Extinction rate of a population with infection and triplet annihilation

Each site of an infinite chain is empty (0) or holds a particle (1). Strings of adjacent sites change as follows:
1 → 0 at rate 1
10 → 11 and 01 → 11 at rate 1 each
111 → 000 at rate 1
Bound the gap α above the empty state: the supremum of the rates at which the mean particle number decays exponentially from every finite start.

Bounds are rounded outwards (lower ones down, upper ones up). The percentage width comes from the printed bounds.

Let [w] count the occurrences of a pattern w, with * for any site, and let a prime denote the expected rate of change. Empty sites can be eliminated, as in [10] = [1] − [11]. Then
[1]′ = [1] − 2[11] − 3[111]
[11]′ = 2[1] − 4[11] + 2[1*1] − 4[111] − 2[1111]
[1*1]′ = 2[11] − 2[1*1] − 3[111] + 2[1**1] − [1*11] − [11*1] − 2[1111] − [1*111] − [111*1]
[111]′ = 2[11] + 2[1*1] − 8[111] + [1*11] + [11*1] − 4[1111] − 2[11111]

Lower bounds. These equations need not close. It is enough to find a combination F, at least a multiple of the particle number, with F′ ≤ −γF in every finite configuration; then α ≥ γ.
- F = [1] has F′ = [1] − 2[11] − 3[111]. On the configurations 1, 11, 101, 111, 1001, 1011, 1101, 1111, −F′/F is −1.00, 0, −1.00, 1.33, −1.00, −0.33, −0.33, 2.00. In general −F′ + F = 2[11] + 3[111] ≥ 0, which does not show decay.
- F = 2[1] − [11] = [1] + [01] has F′ = −2[1*1] − 2[111] + 2[1111]. On the configurations 1, 11, 101, 111, 1001, 1011, 1101, 1111, −F′/F is 0, 0, 0.50, 1.00, 0, 0.40, 0.40, 1.20. In general −F′ = 2[101] + 2[111] + 2[0111] ≥ 0, which does not show decay.
- F = 100[1] − 58[11] − 35[1*1] + 25[111] = 32[1] + 33[01] + 35[001] + 10[011] has F′ = −16[1] + 12[11] + 4[1*1] − 163[111] − 70[1**1] + 60[1*11] + 60[11*1] + 86[1111] + 35[1*111] + 35[111*1] − 50[11111]. On the configurations 1, 11, 101, 111, 1001, 1011, 1101, 1111, −F′/F is 0.16, 0.14, 0.17, 1.05, 0.51, 0.20, 0.20, 1.02. In general −F′ − 0.14F = 0.06[1] + 2.84[101] + 2.46[111] + 1.94[0010] + 96[0111] + 70[1001] + 8.06[1011] + 35[00111] + 10[01101] + 20[01111] + 25[11100] ≥ 0, so α ≥ 0.14.

Upper bounds. Ending the process once its particles span more than 3 sites only speeds the decay. The shapes 1, 11, 101, 111 then have the generator G = [[−3,2,0,0], [2,−4,0,2], [2,0,−6,2], [0,2,1,−6]]. The vector f = (4, 4, 2, 2) has −Gf = (4, 4, 0, 2) ≤ 1.00f, so α ≤ 1.00. Widths 2, 4, 6, 9, 12 with f optimized give 1.44, 0.715, 0.537, 0.469, 0.4523 (the last in 4 s).

An F with F′ ≥ −γF likewise gives α ≤ γ. Linear programs over the patterns up to each length, verified in integers, give:
length | α ≥ | α ≤ | seconds
1 | fails (≈ −1.0) | 4.00 | 0.2
2 | none | 1.53 | 0.2
3 | 0.150 | 1.13 | 0.2
4 | 0.392 | 0.787 | 0.2
5 | 0.425 | 0.601 | 0.3
6 | 0.439 | 0.526 | 0.7
8 | 0.4459 | 0.472 | 11

So 0.4459 ≤ α ≤ 0.4523, a width of 1.4% of the upper bound. Of the lengths tried, 3 is the first to prove exponential extinction.